A Landau-level droplet of ten spin-polarized fermions at L = 67 with Gaussian repulsion: bounds from smaller clusters

Ten spin-polarized fermions in the plane are restricted to one Landau level, with orbitals of angular momentum 0, 1, 2, … and total angular momentum L = 67, which leaves 807 states. A pair of relative angular momentum m (odd) has the energy V_m = (1/2)^m, as for a Gaussian potential in the lowest level. Bound the least interaction energy E.

Bounds are rounded outwards (lower ones down, upper ones up), the certificate's constant down, and the first term of each S(x) up. Gaps come from the printed numbers.

The energy is Σ V_m n_m, where n_m ≥ 0 is the mean number of pairs with that m, so conditions on the n_m bound it from below. The m of the 45 pairs sum to 10/2 times the part of L that isn't in the centre of mass, so Σ m n_m ≤ 10·67/2 = 335, a mean m ≤ 67/9. The optimum, on the convex hull of V_m, is n₇ = 35 and n₉ = 10, with V₇ = 1/128 and V₉ = 1/512, so E ≥ 35·(1/128) + 10·(1/512) → 0.29.

The guiding-centre structure factor at wave number √x is a mean square. Averaged over directions, that says S(x) = 5 exp(x/2) + Σ n_m L_m(x) ≥ 0, with Laguerre's L_m. With the first term rounded up, that optimum has S(0.5) ≈ 6.43 + 35·(−0.518) + 10·(−0.453) ≈ −16.2. Imposing it at 19 points up to x = 5 gives 3.89, at n₁ ≈ 2.74, n₃ ≈ 20.03, n₉ ≈ 10.42, n₁₁ ≈ 5.74 and n₁₉ ≈ 6.07 (rounded afterwards). The rounded certificate is V_m ≥ 0.3372 − 0.02163 m + 0.4498 L_m(0.5) + 0.05741 L_m(1.2) + 0.05813 L_m(1.5) for m = 1, 3, …, 67, so E ≥ 45·0.3372 − 0.02163·335 − 0.4498·6.43 − 0.05741·9.12 − 0.05813·10.59 ≥ 3.89.

Clusters give another bound. Let e_k(M) be the least energy of k particles with angular momentum M. Any k of the ten have the same energy per pair as the whole, and a mean internal M ≤ 67(k − 1)/9, so the lower convex hull of e_k over all M ≤ 67 bounds that energy. Only M near the mean are listed, but the hull also takes in the others, bounded by diagonalization or by the hull for k − 1.
k = 3, mean M ≤ 134/9: for M = 10 to 19, e₃ ≥ 0.2111, 0.2111, 0.0885, 0.0885, 0.0885, 0.0354, 0.0354, 0.0354, 0.0145, 0.0145. The hull rests on M = 12 and 15, so E ≥ (45/3)·[(1/27)·0.0885 + (26/27)·0.0354] ≥ 0.56.
k = 4, mean M ≤ 67/3: for M = 18 to 27, e₄ ≥ 0.3196, 0.3196, 0.3109, 0.2966, 0.1796, 0.1796, 0.1768, 0.1768, 0.0975, 0.0975. The hull rests on M = 22 and 26, so E ≥ (45/6)·[(11/12)·0.1796 + (1/12)·0.0975] ≥ 1.29.
k = 5, mean M ≤ 268/9: for M = 25 to 34, e₅ ≥ 0.7468, 0.7468, 0.719, 0.7013, 0.6647, 0.4451, 0.4451, 0.4282, 0.4114, 0.3599. The hull rests on M = 25 and 30, so E ≥ (45/10)·[(2/45)·0.7468 + (43/45)·0.4451] ≥ 2.06.

From above, the best single configuration, in the orbitals 0, 1, 2, 6, 7, 8, 9, 10, 11, 13, has n₁, n₃, …, n₁₅ ≈ 8.29, 8.30, 6.58, 5.66, 4.09, 2.77, 2.34, 2.30 and, from all its unrounded n_m, E ≤ 5.45. Diagonalization gives 7.15, 8.84, 6.99, 4.98, 4.04, 3.44, 2.86, 2.23 and E ≤ 4.95.
bound | largest matrix | E ≥ | gap/4.95 | time
pairs | 1 | 0.29 | 94% | –
pairs and S(x) | 1 | 3.89 | 21% | 80 ms
k = 3 | 30 | 0.56 | 89% | 10 ms
k = 4 | 185 | 1.29 | 74% | 40 ms
k = 5 | 1014 | 2.06 | 58% | 1 s

For L = 64 to 69, the best of these methods, rerun at each L, put E in [4.24, 5.36], [4.12, 5.18], [4.00, 4.96], [3.89, 4.95], [3.79, 4.81], [3.68, 4.63].